The one-dimensional soft-Coulomb model of [Li–H–H–H]²⁺

Four electrons on a continuous line repel by w(r) = 1/√(r² + 0.5625), in atomic units. Fixed nuclei of charges 3, 1, 1 and 1 at x = −3.5, −1, 1 and 3.5 attract each with v(x) = −3/√((x + 3.5)² + 0.5625) − 1/√((x + 1)² + 0.5625) − 1/√((x − 1)² + 0.5625) − 1/√((x − 3.5)² + 0.5625). E is the lowest singlet, and E′ the second singlet. Nuclear repulsion is not included.

Bounds, including those on v, orbital energies and Onsager's cost, are rounded outwards (lower ones down, upper ones up). Gaps and the percentage recovered come from the printed numbers.

Cutting the line at ±12 with Neumann conditions can only lower E, and v ≥ −0.584 outside. With one, two, three or four electrons out there, their repulsion dropped and the rest bounded as below, the energy is at least −8.688 − 0.584 = −9.272, −6.633 − 2 × 0.584 = −7.801, −3.799 − 3 × 0.584 = −5.551 or −4 × 0.584 = −2.336. So a lower bound for |x| < 12 holds on the whole line, up to −9.272.

At the nuclei, v(−3.5) = −4 − 1/√6.8125 − 1/√20.8125 − 1/√49.5625 = −4.744, v(−1) = −3/√6.8125 − 4/3 − 1/√4.5625 − 1/√20.8125 = −3.170, v(1) = −3/√20.8125 − 1/√4.5625 − 4/3 − 1/√6.8125 = −2.842 and v(3.5) = −3/√49.5625 − 1/√20.8125 − 1/√6.8125 − 4/3 = −2.362. Inside the cuts, orbitals 1 to 5 have energies of at least −3.799, −2.823, −2.424, −2.087, −1.804. Dropping w gives E ≥ −2 × 3.799 − 2 × 2.823 = −13.244.

Onsager: w is positive definite, so the four electrons with countercharges 1.6, 0.8, 0.7 and 0.4 at −3.5, −1, 1 and 3.5 have energy ≥ 0, self-terms included. In place of their repulsion, v becomes −1.4/√((x + 3.5)² + 0.5625) − 0.2/√((x + 1)² + 0.5625) − 0.3/√((x − 1)² + 0.5625) − 0.6/√((x − 3.5)² + 0.5625), at a cost of ½(4 + 1.6² + 0.8² + 0.7² + 0.4²)w(0) + 0.56w(2) + 1.56w(2.5) + 1.44w(4.5) + 0.64w(7) ≤ 6.500. The new levels inside the cuts give E ≥ −2 × 1.504 − 2 × 0.948 − 6.500 = −11.404, recovering 59% of w's effect (about 3.12).

A preliminary trial state gives E ≤ −10.11. Bazley's inequality w ≥ P[P(w + c)⁻¹P]⁻¹P − c holds for any projection P and shift c > 0. If P keeps the orbital products with energy under the cutoff −10.11 + 6c, all others stay at or above −10.11, and a finite matrix gives the bound. Projected singly, the pairs in the orbitals (1,1,2,2), even or odd under exchange, would trade means for harmonic means:
pair | number | ⟨w⟩ | 1/⟨1/(w + 0.1)⟩ − 0.1
(1,1) even | 1 | 1.005 | 0.922
(1,2) odd | 3 | 0.528 − 0.061 ≈ 0.467 | 0.408
(1,2) even | 1 | 0.528 + 0.061 ≈ 0.589 | 0.462
(2,2) even | 1 | 0.751 | 0.586
First order is about −13.244 + 1.005 + 3 × 0.467 + 0.589 + 0.751 ≈ −9.498. The cutoff −9.51 keeps 121 singlets and gives −10.151. The best trial state's main configurations in the first eight orbitals have these uncertified weights.
orbitals | energy | in that matrix's lowest state | in the best trial state
(1,1,2,3) | −2 × 3.799 − 2.823 − 2.424 = −12.845 | 0.3864 | 0.3862
(1,1,2,4) | −2 × 3.799 − 2.823 − 2.087 = −12.508 | 0.2292 | 0.2253
(1,1,2,2) | −2 × 3.799 − 2 × 2.823 = −13.244 | 0.2206 | 0.2219
(1,1,2,5) | −2 × 3.799 − 2.823 − 1.804 = −12.225 | 0.0680 | 0.0654
(1,1,3,3) | −2 × 3.799 − 2 × 2.424 = −12.446 | 0.0294 | 0.0300
(1,1,3,5) | −2 × 3.799 − 2.424 − 1.804 = −11.826 | 0.0175 | 0.0177
(1,1,3,4) | −2 × 3.799 − 2.424 − 2.087 = −12.109 | 0.0131 | 0.0133
all others | – | 0.0358 | 0.0402

Rayleigh–Ritz with walls at ±12 gives upper bounds, and gaps are relative to w's effect, 3.12.
c | cutoff | Neumann states | lower | upper | gap | time
0.1 | −9.51 | 121 | −10.151 | −10.115 | 1.2% | 0.15 s
0.3 | −8.31 | 350 | −10.134 | −10.119 | 0.48% | 0.33 s
0.5 | −7.11 | 873 | −10.1275 | −10.1205 | 0.22% | 1.0 s
With fewer states, Neumann cuts at ±5 give −10.265 inside but only −11.352 outside, and walls there give −9.979. Neumann cuts at ±7 give −10.134 inside and −9.909 outside, and walls there give −10.118. Altogether −10.1275 ≤ E ≤ −10.1205.

The same method encloses the other state.
state | bound without w (inside the cuts) | main orbitals and weight | lower | upper | minus E
second singlet | −12.845 | (1,1,2,2), 30% | −9.8398 | −9.8326 | [0.2807, 0.2949]

Moving the four nuclei gives:
spacings | nuclear repulsion | that plus E | E′ − E
1.5, 1, 1.5 | w(1) + 4w(1.5) + 4w(2.5) + 3w(4) = 5.4548 | [−6.6768, −6.6690] | [0.6015, 0.6172]
2, 1.5, 2 | w(1.5) + 4w(2) + 4w(3.5) + 3w(5.5) = 4.1269 | [−6.8263, −6.8193] | [0.4022, 0.4242]
2.5, 2, 2.5 | w(2) + 4w(2.5) + 4w(4.5) + 3w(7) = 3.30361 | [−6.8239, −6.8168] | [0.2807, 0.2949]
3, 2.5, 3 | w(2.5) + 4w(3) + 4w(5.5) + 3w(8.5) = 2.7488 | [−6.795, −6.779] | [0.188, 0.219]
4, 3.5, 4 | w(3.5) + 4w(4) + 4w(7.5) + 3w(11.5) = 2.0532 | [−6.729, −6.711] | [0.075, 0.117]
So along this path the total has a local minimum between (1.5, 1, 1.5) and (3, 2.5, 3).